Positive operators on three qubits: is (A + B)² ≥ A²?

X, Y, Z are Pauli matrices, and a string is a product of them. Show that A and B are nonnegative, and decide whether (A + B)² ≥ A², as it would be for numbers.
  (a) A = 6 + Z₁Z₂ − 2Z₁X₃ − 3X₁Z₃; B = 6 + 4Z₁X₂ − 4Y₁Y₃
  (b) A = 5 + 2Z₁Z₂ − Z₁X₃ − 3X₁Z₃; B = 4 − 3Z₁X₂ − Y₁Y₃
  (c) A = 5 − Z₁Z₂ + 2Z₁X₃ + X₁Z₃; B = 5 + 4Z₁X₂ − 3Y₁Y₃
  (d) A = 6 + 4Z₁Z₂ − Z₁X₃ + 2X₁Z₃; B = 4 − Z₁X₂ + 3Y₁Y₃

Bounds are rounded outwards (lower ones down, upper ones up).

(a) A sum Σ aP of mutually anticommuting strings squares to Σ a², so it is at least −√(Σ a²). Splitting the terms into such groups,
  Z₁Z₂ − 3X₁Z₃ ≥ −√(1 + 9) = −√10
  −2Z₁X₃ ≥ −2
and A ≥ 4 − √10 ≥ 0.83. Likewise
  4Z₁X₂ − 4Y₁Y₃ ≥ −√(16 + 16) = −4√2
and B ≥ 6 − 4√2 ≥ 0.34. If A and B commuted, that would settle it. But AB − BA = 8iY₂ + 8iX₁Z₂Y₃ + 24iY₁X₂Z₃.

Anticommuting pairs drop out of the symmetric product: AB + BA = 72 + 12Z₁Z₂ − 16X₂X₃ − 20X₁Z₃ + 48Z₁X₂ − 48Y₁Y₃, and B² = 68 + 48Z₁X₂ − 48Y₁Y₃. The question is whether M = (A + B)² − A² = AB + BA + B² = 140 + 4H is nonnegative, where H = 3Z₁Z₂ − 4X₂X₃ − 5X₁Z₃ + 24Z₁X₂ − 24Y₁Y₃.

Take these blocks side by side (unnormalized, with Z = 1 on ↑):
  2|↑↑⟩ + 2|↑↓⟩ + |↓↑⟩ − |↓↓⟩ on sites 1 and 3, with ⟨Z₁⟩ = ⟨X₃⟩ = 3/5, ⟨X₁Z₃⟩ = ⟨Y₁Y₃⟩ = 4/5
  5|↑⟩ − 6|↓⟩ on site 2, with ⟨X₂⟩ = −60/61, ⟨Z₂⟩ = −11/61
A term's mean is the product of its parts' means in the blocks. This gives ⟨H⟩ = 3·(3/5)·(−11/61) − 4·(−60/61)·(3/5) − 5·(4/5) + 24·(3/5)·(−60/61) − 24·(4/5) = −2155/61 ≤ −35.3278. Then ⟨M⟩ = 140 + 4·(−2155/61) = −80/61 ≤ −1.3114, so the inequality is false. M's least eigenvalue (uncertified) is about −1.421.

(b) Grouping the terms,
  2Z₁Z₂ − 3X₁Z₃ ≥ −√(4 + 9) = −√13
  −Z₁X₃ ≥ −1
and A ≥ 4 − √13 ≥ 0.39. Likewise
  −3Z₁X₂ − Y₁Y₃ ≥ −√(9 + 1) = −√10
and B ≥ 4 − √10 ≥ 0.83. But AB − BA = −12iY₂ + 4iX₁Z₂Y₃ − 18iY₁X₂Z₃.

Now AB + BA = 40 + 16Z₁Z₂ + 6X₂X₃ − 22X₁Z₃ − 2Z₁X₃ − 30Z₁X₂ − 10Y₁Y₃, and B² = 26 − 24Z₁X₂ − 8Y₁Y₃. The question is whether M = AB + BA + B² = 66 + 2H is nonnegative, where H = 8Z₁Z₂ + 3X₂X₃ − 11X₁Z₃ − Z₁X₃ − 27Z₁X₂ − 9Y₁Y₃.

Take the state:
  5|↑↑↑⟩ + 5|↑↑↓⟩ + 6|↑↓↑⟩ + 6|↑↓↓⟩ + 3|↓↑↑⟩ − 3|↓↑↓⟩ + |↓↓↑⟩ − |↓↓↓⟩ on sites 1, 2 and 3, with ⟨X₁Z₃⟩ = ⟨Y₁Y₃⟩ = 42/71, ⟨Z₁X₂⟩ = ⟨X₂X₃⟩ = 54/71, ⟨Z₁Z₂⟩ = −19/71, ⟨Z₁X₃⟩ = 1
This gives ⟨H⟩ = 8·(−19/71) + 3·(54/71) − 11·(42/71) − 1 − 27·(54/71) − 9·(42/71) = −2359/71 ≤ −33.2253. Then ⟨M⟩ = 66 + 2·(−2359/71) = −32/71 ≤ −0.4507, so the inequality is false. M's least eigenvalue is about −0.498.

(c) Grouping the terms,
  −Z₁Z₂ + X₁Z₃ ≥ −√(1 + 1) = −√2
  2Z₁X₃ ≥ −2
and A ≥ 3 − √2 ≥ 1.58. Likewise
  4Z₁X₂ − 3Y₁Y₃ ≥ −√(16 + 9) = −5
and B ≥ 0. But AB − BA = −8iY₂ − 6iX₁Z₂Y₃ − 8iY₁X₂Z₃.

Now AB + BA = 50 − 10Z₁Z₂ + 16X₂X₃ − 2X₁Z₃ + 14Z₁X₃ + 40Z₁X₂ − 30Y₁Y₃, and B² = 50 + 40Z₁X₂ − 30Y₁Y₃. The question is whether M = AB + BA + B² = 100 + 2H is nonnegative, where H = −5Z₁Z₂ + 8X₂X₃ − X₁Z₃ + 7Z₁X₃ + 40Z₁X₂ − 30Y₁Y₃.

Take these blocks side by side:
  2|↑↑⟩ − 2|↑↓⟩ − 5|↓↑⟩ − 5|↓↓⟩ on sites 1 and 3, with ⟨Z₁⟩ = −21/29, ⟨X₃⟩ = 21/29, ⟨X₁Z₃⟩ = −20/29, ⟨Y₁Y₃⟩ = 20/29, ⟨Z₁X₃⟩ = −1
  5|↑⟩ + 6|↓⟩ on site 2, with ⟨X₂⟩ = 60/61, ⟨Z₂⟩ = −11/61
This gives ⟨H⟩ = −5·(−21/29)·(−11/61) + 8·(60/61)·(21/29) + 20/29 + 7·(−1) + 40·(−21/29)·(60/61) − 30·(20/29) ≤ −50.4454. Then ⟨M⟩ ≤ 100 + 2·(−50.4454) = −0.8908, so the inequality is false. M's least eigenvalue is about −0.948.

(d) Grouping the terms,
  4Z₁Z₂ + 2X₁Z₃ ≥ −√(16 + 4) = −2√5
  −Z₁X₃ ≥ −1
and A ≥ 5 − 2√5 ≥ 0.52. Likewise
  −Z₁X₂ + 3Y₁Y₃ ≥ −√(1 + 9) = −√10
and B ≥ 4 − √10 ≥ 0.83. But AB − BA = −8iY₂ − 24iX₁Z₂Y₃ + 4iY₁X₂Z₃.

Now AB + BA = 48 + 32Z₁Z₂ + 2X₂X₃ + 10X₁Z₃ + 4Z₁X₃ − 12Z₁X₂ + 36Y₁Y₃, and B² = 26 − 8Z₁X₂ + 24Y₁Y₃. The question is whether M = AB + BA + B² = 74 + 2H is nonnegative, where H = 16Z₁Z₂ + X₂X₃ + 5X₁Z₃ + 2Z₁X₃ − 10Z₁X₂ + 30Y₁Y₃.

Take these blocks side by side:
  5|↑↑⟩ + 5|↑↓⟩ − 3|↓↑⟩ + 3|↓↓⟩ on sites 1 and 3, with ⟨Z₁⟩ = ⟨X₃⟩ = 8/17, ⟨X₁Z₃⟩ = ⟨Y₁Y₃⟩ = −15/17, ⟨Z₁X₃⟩ = 1
  |↑⟩ + 4|↓⟩ on site 2, with ⟨X₂⟩ = 8/17, ⟨Z₂⟩ = −15/17
This gives ⟨H⟩ = 16·(8/17)·(−15/17) + (8/17)·(8/17) + 5·(−15/17) + 2 − 10·(8/17)·(8/17) + 30·(−15/17) ≤ −37.5190. Then ⟨M⟩ ≤ 74 + 2·(−37.519) = −1.038, so the inequality is false. M's least eigenvalue is about −1.044.